H at 1 bohr from a hard wall: a lower bound from the local energy, built term by term

An electron is kept in z > 0 by a hard wall, and is at distance b from a nucleus B of charge 1, fixed on the z axis at z = 1. Its distance from B's mirror image A is a. E is the ground-state energy. In atomic units
  H = −∇²/2 + V, with V = −1/b.
A large variational calculation gives E ≈ −0.308659 (computed), and the continuum starts at 0. The task is to prove a lower bound without a basis set.

The configurations are 0 ≤ a − b ≤ 2 ≤ a + b. Let c = (a² + b² − 4)/(2ab), the cosine of the angle between the directions to A and B. The lowest state is unique and has no nodes, so it is a function of a and b. With Δ = ∇²,
  |∇a|² = 1, |∇b|² = 1, ∇a·∇b = c, Δa = 2/a, Δb = 2/b.

The local energy of φ = exp(−S) is
  W = Hφ/φ = V + ΔS/2 − |∇S|²/2.
For any state ψ of this form, integration by parts gives ⟨ψ|H − W|ψ⟩ = ∫|∇ψ − ψ∇φ/φ|²/2 ≥ 0, so E ≥ inf W (Barta's inequality). Here S must be finite inside the region. It may have cusps, but no kink across a surface, which would add a delta function to W. W is concave in the coefficients of S, so optimizing them is a convex problem with one constraint for each configuration, and only a few constraints are active. Adding a multiple of f to S changes W at the rate Δf/2 − ∇S·∇f. It can raise the best bound by at most its coefficient times the sum of these rates, weighted by the active constraints' Lagrange multipliers. Limits are for ε → 0⁺. Where W diverges, the constraint is that its leading coefficient is not negative, and the rates are those of that coefficient. The rates use the printed coefficients. Multipliers and optimized values are only computed. The multipliers add up to 1, apart from those where W diverges, and negligible ones are left out. “Proved” means that W ≥ the bound, with its denominators cleared, was verified rigorously for all configurations by Bernstein subdivision. Proved bounds are rounded down, and the gaps and their percentages come from the bounds and E as printed.

Start with S = αb + βa + γ ln(a² − b²), for which
  W = β/a + (α − 1)/b − 2γa²/(a² − b²)² − 2γb²/(a² − b²)² + 4γabc/(a² − b²)² − (β + 2γa/(a² − b²))²/2 − (α − 2γb/(a² − b²))²/2 − c(α − 2γb/(a² − b²))(β + 2γa/(a² − b²)).
With γ = 0, β = 0 and α = 1, E ≥ −0.5 is proved, which leaves a gap of 0.19 to the computed E.
W is then constant, so every configuration is active.

Each new term comes from a scan of simple ones, with constants sized from the variational wave function. Every candidate in turn is added, with all the coefficients roughly optimized, and one is picked by how much of the gap it closes, with a penalty for a long Δf. The other candidates shown are sampled afterwards, favouring those that gain, but leaving out any that beat it or nearly tie. Pairs of the candidates shown are tried too, though some may be skipped. A pair is kept only if it looks clearly better than those tried that include the term picked and have no tiny coefficient. The search also tries dropping a term that it added earlier, or changing any constant in it. These tries are reported only when they are adopted.

Round 1. About 50 candidates are tried for a term δf, including these:
  f = 1/a, Δf = 0.
  f = ln(a), Δf = 1/a².
  f = ln(a + b), Δf = 2/(a(a + b)) + 2/(b(a + b)) − 2(1 + c)/(a + b)².
  f = b²/a, Δf = 6/a − 4bc/a².
  f = (a − b)⁴, Δf = 8(a − b)³/a − 8(a − b)³/b + 24(1 − c)(a − b)².
  f = b(a − b)², Δf = 2a²/b − 12a − 4b²/a + 18b + 4ac − 8bc.
With all the coefficients optimized again:
  f | best δ | bound
  1/a | −1.2 | −0.446
  ln(a) | 0.78 | −0.442
  ln(a + b) | 0.72 | −0.329
  b²/a | no gain (meaning under about 1% of what is left to gain)
  (a − b)⁴ | no gain
  b(a − b)² | no gain
Keep ln(a + b), so that S = αb + βa + γ ln(a² − b²) + δ ln(a + b).
With δ = 0.73, γ = −0.82, β = 0.136 and α = 0.635, E ≥ −0.329 is proved, which leaves a gap of 0.020.
At the optimum, the active constraints are:
  (1) a = 3.26, b = 1.26 (on the axis): multiplier 0.55
  (2) a = 2.63, b = 1.83: multiplier 0.41
  (3) a = 1.4, b = 0.6 (between A and B): multiplier 0.04
  (4) a = 2 + ε, b = ε (at B): εW → α + δ/2 − 1, multiplier 0.21
Constraint (1) lies on a = 2 + b, where
  W = (α − 1)/b + δ/(b(2 + 2b)) + δ/((2 + 2b)(2 + b)) − 2δ/(2 + 2b)² + β/(2 + b) − 2γ(2 + b)²/(4 + 4b)² + 4γb(2 + b)/(4 + 4b)² − 2γb²/(4 + 4b)² − (α + β + 2δ/(2 + 2b) + 2γ(2 + b)/(4 + 4b) − 2γb/(4 + 4b))²/2.

Round 2. About 45 candidates are tried for a term ηf, including these:
  f = a²/(10 + a²), Δf = 6/(10 + a²) − 14a²/(10 + a²)² + 8a⁴/(10 + a²)³.
  f = a/(a + b), Δf = 2/(a(a + b)) − 2(2 + c)/(a + b)² − 2a/(b(a + b)²) + 4a(1 + c)/(a + b)³.
  f = (a − b)⁵, Δf = 10(a − b)⁴/a − 10(a − b)⁴/b + 40(1 − c)(a − b)³.
  f = ln(50 + a² + b²), Δf = 4(154 + a² + b²)/(50 + a² + b²)².
  f = 1/(3 + a² − b²), Δf = 32/(3 + a² − b²)³.
  f = (a − b)², Δf = 12 − 4a/b − 4b/a − 4c.
  f = ln(3 + a − b), Δf = 2/(a(3 + a − b)) − 2/(b(3 + a − b)) + 2(c − 1)/(3 + a − b)².
The rates are left out, because not all their weighted sums are reliable.
With all the coefficients optimized again:
  f | best η | bound
  a²/(10 + a²) | −0.15 | −0.3282
  a/(a + b) | no gain
  (a − b)⁵ | −0.00042 | −0.3198
  ln(50 + a² + b²) | no gain
  1/(3 + a² − b²) | no gain
  (a − b)² | −0.027 | −0.3142
  ln(3 + a − b) | 1.3 | −0.3120
Keep ln(3 + a − b), so that S = αb + βa + γ ln(a² − b²) + δ ln(a + b) + η ln(3 + a − b).
With η = 1.3, δ = 0.89, γ = −0.998, β = −0.0669 and α = 0.8152, E ≥ −0.3121 is proved, which leaves a gap of 0.0034.
At the optimum, the active constraints are:
  (1) a = 3.12, b = 1.48: multiplier 0.82
  (2) a = 2.54, b = 2.07: multiplier 0.13
  (3) a = 1.81, b = 0.19 (between A and B): multiplier 0.05
Constraint (3) lies on a = 1 + 0.5ℓ, b = 1 − 0.5ℓ for some ℓ, where
  W = −γ(2 + ℓ)²/(8ℓ²) − γ(4 − ℓ²)/(4ℓ²) − γ(2 − ℓ)²/(8ℓ²) + (2β + δ)/(2 + ℓ) + 2η/((2 + ℓ)(3 + ℓ)) + (2α + δ − 2)/(2 − ℓ) − 2η/((2 − ℓ)(3 + ℓ)) − 2η/(3 + ℓ)² − (0.5γ(2 + ℓ)/ℓ + 0.5γ(2 − ℓ)/ℓ − α + β + 2η/(3 + ℓ))²/2.

Round 3. About 40 candidates are tried for a term ζf, including these:
  f = 1/(a + b), Δf = −8/(ab(a + b)³).
  f = (a − b)³, Δf = −6a²/b + 30a + 6b²/a − 30b − 12ac + 12bc.
  f = (a − b)⁵.
  f = ln(2 + (a − b)²), Δf = 4(a − b)/(a(2 + (a − b)²)) − 4(a − b)/(b(2 + (a − b)²)) + 4(1 − c)/(2 + (a − b)²) + 8(a − b)²(c − 1)/(2 + (a − b)²)².
  f = (a − b)⁶, Δf = 12(a − b)⁵/a − 12(a − b)⁵/b + 60(1 − c)(a − b)⁴.
  f = ln(20 + ab), Δf = −(80 − 60a² − 60b² − a³b − ab³)/(ab(20 + ab)²).
With all the coefficients optimized again:
  f | rates at (1), (2), (3) | weighted sum | best ζ | bound
  1/(a + b) | 0.053, 0.046, −1.5 | −0.026 | −0.14 | −0.3092
  (a − b)³ | 0.29, 2.0, 6.8 | 0.84 | 0.00017 | −0.3118
  (a − b)⁵ | 7.6, 1.1, 110 | 12 | 0.0000096 | −0.3119
  ln(2 + (a − b)²) | −0.105, 0.888, −1.24 | −0.033 | −0.0051 | −0.3118
  (a − b)⁶ | 21, 0.73, 310 | 33 | 0.0000027 | −0.3119
  ln(20 + ab) | −0.0056, −0.027, 0.30 | 0.0069 | 0.30 | −0.3105
Keep 1/(a + b), so that S = αb + βa + γ ln(a² − b²) + δ ln(a + b) + η ln(3 + a − b) + ζ/(a + b).
With ζ = −0.14, η = 1.29, δ = 0.797, γ = −0.997, β = −0.0523 and α = 0.82636, E ≥ −0.30923 is proved, which leaves a gap of 0.00057.
At the optimum, the active constraints are:
  (1) a = 3.6, b = 1.97: multiplier 0.748
  (2) a = 2.08, b = 0.45: multiplier 0.21
  (3) a = 1.5, b = 1.03: multiplier 0.04
  (4) a = 3.1, b = 2.6: multiplier 0.002

Round 4. About 40 candidates are tried for a term κf, including these:
  f = ln(a).
  f = a², Δf = 6. It makes ε²W → −2κ² at a = 1/ε + 2, b = 1/ε, so κ = 0.
  f = (a − b)⁴.
  f = ln(2 + (a − b)²).
  f = b(a − b)².
Two more from the sample are left out, because their weighted sums of rates are unreliable.
With all the coefficients optimized again:
  f | rates at (1), (2), (3), (4) | weighted sum | best κ | bound
  ln(a) | −0.129, 0.179, 1.84, 0.00387 | 0.015 | no gain
  (a − b)⁴ | 1.6, 12, 5.3, 1.1 | 3.9 | 0.000035 | −0.30910
  ln(2 + (a − b)²) | −0.064, −0.49, 3.0, 0.56 | −0.030 | −0.0053 | −0.30905
  b(a − b)² | −1.1, 0.69, 5.8, 3.1 | −0.44 | no gain
Keep ln(2 + (a − b)²), so that S = αb + βa + γ ln(a² − b²) + δ ln(a + b) + η ln(3 + a − b) + ζ/(a + b) + κ ln(2 + (a − b)²).
With κ = −0.005, ζ = −0.14, η = 1.305, δ = 0.799, γ = −0.9996, β = −0.0505 and α = 0.8246, E ≥ −0.30908 is proved, which leaves a gap of 0.00042.
The search went further, but those steps are left out, as each gained little or was not proved.

In all, S = 0.8246b − 0.0505a − 0.9996 ln(a² − b²) + 0.799 ln(a + b) + 1.305 ln(3 + a − b) − 0.14/(a + b) − 0.005 ln(2 + (a − b)²)
gives E ≥ −0.30908. The gap is 0.22% of the first one, and 0.14% of the binding energy. Optimized, all the terms give −0.30905, and leaving out one that was added earlier would give:
  without ln(a + b): −0.370
  without ln(3 + a − b): −0.3175
  without 1/(a + b): −0.3118